Three proposed lower bounds for three attracting masses, 7, 7 and 9

In the 3D continuum (ħ = 1), three particles with masses 7, 7 and 9 have
H = p₁²/14 + p₂²/14 + p₃²/18 − 2/r₁₂ − 1/r₁₃ − 1/r₂₃.
E is the bottom of the spectrum at zero total momentum, with no exchange symmetry imposed.
Test these claims.
(a) The local energy of exp(−7r₁₂ − 63r₁₃/16 − 63r₂₃/16) is −175/16 − (63/16)·cos θ₁ − (63/16)·cos θ₂ − (441/256)·cos θ₃, with θᵢ the angle at i. A triangle's cosines sum to at most 3/2, at 60°, so E ≥ −175/16 − (63/16 + 63/16 + 441/256)/2.
(b) Replace each −g/r by its tangent in r², −3g/(2d) + gr²/(2d³), with g/d³ = 0.8mᵢmⱼ. All six modes then have frequency √18.4, so E ≥ 3√18.4 − 1.5·(156.8^(1/3) + 50.4^(1/3) + 50.4^(1/3)).
(c) With reduced masses 7/2, 63/16 and 63/16, no pair can lie below its own ground state, so E ≥ −7 − 63/32 − 63/32.

Final and intermediate bounds are rounded outwards (lower ones down, upper ones up) unless marked otherwise, with their coefficients rounded in the safe direction. The gap comes from the printed bounds.

1. A trial state. Any state's mean energy bounds E from above. Put r₁₂ = x + y, r₁₃ = x + z, r₂₃ = y + z, with volume r₁₂r₁₃r₂₃ dx dy dz. For the weight exp(−αx − βy − γz), let Π = αβγ. In units of 1/Π³, the overlap (the integral of 1) is 2(α + β + γ)(αβ + αγ + βγ) − 4Π, and the integral of 1/r₁₂ is 2α²β² + (α + β + γ)Π. By parts, ψ = e^(−F) has ⟨p²⟩ = ⟨∇²F⟩/2. Take ψ = exp(−3r₁₂/2 − r₁₃ − r₂₃).
ψ² has (α, β, γ) = (5, 5, 4), Π = 100 and overlap 2·14·65 − 4·100 = 1420. 1/r₁₂ gives 2·25² + 1400 = 2650, 1/r₁₃ gives 2·20² + 1400 = 2200 and 1/r₂₃ gives 2·20² + 1400 = 2200.
Then p₁² gives (3/2)·2650 + 2200 = 6175, p₂² gives (3/2)·2650 + 2200 = 6175 and p₃² gives 2200 + 2200 = 4400. The kinetic energy is (1/14)·6175 + (1/14)·6175 + (1/18)·4400 = 70975/63 and the net attraction is 2·2650 + 2200 + 2200 = 9700.
Multiplying the exponents by λ gives ⟨H⟩ ≤ 0.79338λ² − 6.8309λ. At λ ≈ 4.305, E ≤ −6.8309²/(4·0.79338) ≤ −14.70.

2. A bound that holds. Each of these momenta is conjugate to its pair's separation, and is squared using p₁ + p₂ + p₃ = 0:
k₁₂ = p₁/2 − p₂/2, k₁₂² = p₁²/2 + p₂²/2 − p₃²/4
k₁₃ = 0.4p₁ − 0.6p₃, k₁₃² = 0.4p₁² − 0.24p₂² + 0.6p₃²
k₂₃ = 0.4p₂ − 0.6p₃, k₂₃² = −0.24p₁² + 0.4p₂² + 0.6p₃²
The kinetic energy is at least 0.12k₁₂² + 0.0712k₁₃² + 0.0712k₂₃², term by term:
p₁²: (1/2)·0.12 + 0.4·0.0712 − 0.24·0.0712 ≤ 1/14
p₂²: (1/2)·0.12 − 0.24·0.0712 + 0.4·0.0712 ≤ 1/14
p₃²: −(1/4)·0.12 + 0.6·0.0712 + 0.6·0.0712 ≤ 1/18
As ak² − g/r ≥ −g²/(4a), E ≥ −(4/0.12 + 2/0.0712)/4 = −4100/267 ≥ −15.36.

3. The claims.
(a) comes to −15.73 (rounded up). That's true, as E ≥ −15.36, but the argument fails. With unequal weights the equilateral triangle isn't the worst: the cosine terms reach 63/16 + 63/16 − 441/256 ≈ 6.152, not 4.799.
(b) comes to −6.31 (rounded down), and is false: the trial state lies at least 8.39 below it. −1/r is concave in r², so its tangents lie above it, and the number is an upper bound.
(c) comes to −10.94 (rounded down), and is false: the trial state lies at least 3.76 below it. At zero total momentum the pairs' kinetic energies add up to the total only with the weights (mᵢ + mⱼ)/23, which are 14/23, 16/23 and 16/23.

Result: −15.36 ≤ E ≤ −14.70. The gap is 4.5% of the trial state's total binding, 14.70.